A particle in a floor plan of 15 rectangles

· A · B ·
C D E F G
H I J K L
M N O · ·

The columns are 1, 1, 4, 1 and 2 wide, and the rows, from the top, 2, 4, 2 and 3 high. Bound the lowest eigenvalue λ of the continuum −∇² in the lettered region, with ψ = 0 on its walls. Is the five-point finite-difference eigenvalue a bound here?

Bounds are rounded outwards (lower ones down, upper ones up). Gaps and percentages come from the printed bounds.

Enlarging the region lowers λ, so the enclosing 9×11 box gives λ ≥ π²(1/81 + 1/121) ≥ 0.2034. Rounding it into a disc of the same area 76 also lowers it (Faber–Krahn), so λ ≥ 2.4048²π/76 ≥ 0.2390. Along a wall-to-wall chord of length ℓ, the kinetic energy is at least π²/ℓ² per unit probability. Summed over the axis-parallel chords through a point, 1/ℓ² is 1/121 + 1/81 = 202/9801 in D and I; 1/81 + 1/81 = 2/81 in C, E, H and J; 1/81 + 1/64 = 145/5184 in F and K; 1/121 + 1/36 = 157/4356 in N; 1/81 + 1/36 = 13/324 in G, L, M and O; 1/121 + 1 = 122/121 in A; and no less in B. So λ ≥ 202π²/9801 ≥ 0.2034.

The inscribed 9×6 rectangle CDEFGHIJKL gives λ ≤ 13π²/324 ≤ 0.3961. A better trial state mixes the normalized ground states of two rectangles, each extended by zero: u₁ on CDEFGHIJKL (9×6, level 0.3961) and u₂ on CDEHIJMNO (6×9, level 0.3961). Where they overlap, (∫uᵢuⱼ, ∫∇uᵢ·∇uⱼ) is (0.656, 0.160) for u₁u₂. These are rounded to the safe side, and ψ = u₁ + u₂ has ∫ψ² ≥ 3.312 and ∫|∇ψ|² ≤ 1.1122, so λ ≤ 0.3359.

Hersch's method gives each shared edge its own number p, and adds p∫ψ² over that edge to the energy on one side and −p∫ψ² on the other, which changes nothing in total. Each rectangle then separates into intervals with these Robin coefficients at their ends (∞ at walls), and λ is at least the lowest rectangle's level. The table gives each interval's two coefficients and its ground state, with rounded constants and coordinates measured within the rectangle, and adds up the exact levels, each rounded down.

rectangle | x ends: ground state | y ends: ground state | level ≥
A | (∞, ∞): sin(πx) | (−3.09, ∞): sinh(3.09(2−y)) | 9.869 − 9.548 = 0.321
B | (∞, ∞): sin(πx) | (−3.09, ∞): sinh(3.09(2−y)) | 9.869 − 9.548 = 0.321
C | (∞, −0.95): sin(0.385x) | (−0.03, ∞): sin(0.373(4−y)) | 0.148 + 0.138 = 0.286
D | (0.95, −0.38): sin(0.419x + 0.42) | (−0.04, 3.09): sin(0.336(4−y) + 0.11) | 0.175 + 0.112 = 0.287
E | (0.38, 0.23): cos(0.351x − 0.82) | (0.02, ∞): sin(0.405(4−y)) | 0.123 + 0.164 = 0.287
F | (−0.23, 0.47): cos(0.349x + 0.58) | (0.08, 3.09): sin(0.408(4−y) + 0.13) | 0.122 + 0.166 = 0.288
G | (−0.47, ∞): sin(0.211(2−x)) | (0.23, ∞): sin(0.500(4−y)) | 0.044 + 0.250 = 0.294
H | (∞, −0.93): sin(0.455x) | (0.18, 0.03): cos(0.311y − 0.53) | 0.207 + 0.096 = 0.303
I | (0.93, −0.37): sin(0.426x + 0.43) | (0.19, 0.04): cos(0.325y − 0.53) | 0.181 + 0.105 = 0.286
J | (0.37, 0.51): cos(0.408x − 0.74) | (0.34, −0.02): cos(0.354y − 0.76) | 0.166 + 0.125 = 0.291
K | (−0.51, 0.55): sinh(0.487(1−x) + 1.4) | (∞, −0.08): sin(0.731y) | −0.238 + 0.534 = 0.296
L | (−0.55, ∞): sinh(0.277(2−x)) | (∞, −0.23): sin(0.603y) | −0.077 + 0.363 = 0.286
M | (∞, −0.95): sin(0.385x) | (∞, −0.18): sin(0.374y) | 0.148 + 0.139 = 0.287
N | (0.95, −0.39): sin(0.399x + 0.40) | (∞, −0.19): sin(0.363y) | 0.159 + 0.131 = 0.290
O | (0.39, ∞): sin(0.547(4−x)) | (∞, −0.34): sinh(0.0818y) | 0.299 − 0.007 = 0.292

Hence λ ≥ 0.286, set by C, I and L. Subdividing tightens this. Each row below uses the optimal p on its grid for the lower bound, and Rayleigh–Ritz with piecewise biquadratic functions for the upper one. Graded parts grow as 1:3:5:… from both ends.

parts per side | numbers p | functions | lower | upper | gap/upper | time
1 | 20 | 41 | 0.290 | 0.306 | 5.2% | 7 ms
2 equal | 100 | 201 | 0.2951 | 0.3033 | 2.7% | 20 ms
4 equal | 440 | 881 | 0.2985 | 0.3025 | 1.3% | 30 ms
8 equal | 1840 | 3681 | 0.3003 | 0.3022 | 0.63% | 0.1 s
8 graded | 1840 | 3681 | 0.30108 | 0.30197 | 0.29% | 0.2 s
16 graded | 7520 | 15041 | 0.30167 | 0.30193 | 0.086% | 0.7 s

The certificate's 0.286 closes 75% of the gap between Faber–Krahn's 0.2390 and the upper bound 0.30193.

On a box, the five-point Laplacian always underestimates λ. On this region it gives, in floating point:

spacing | inner points | eigenvalue | verdict
1/2 | 261 | 0.30393 | too high
1/3 | 619 | 0.30327 | too high
1/4 | 1129 | 0.30291 | too high
1/6 | 2605 | 0.30254 | too high
1/8 | 4689 | 0.30236 | too high
1/12 | 10681 | 0.30219 | too high

So it is not a lower bound here.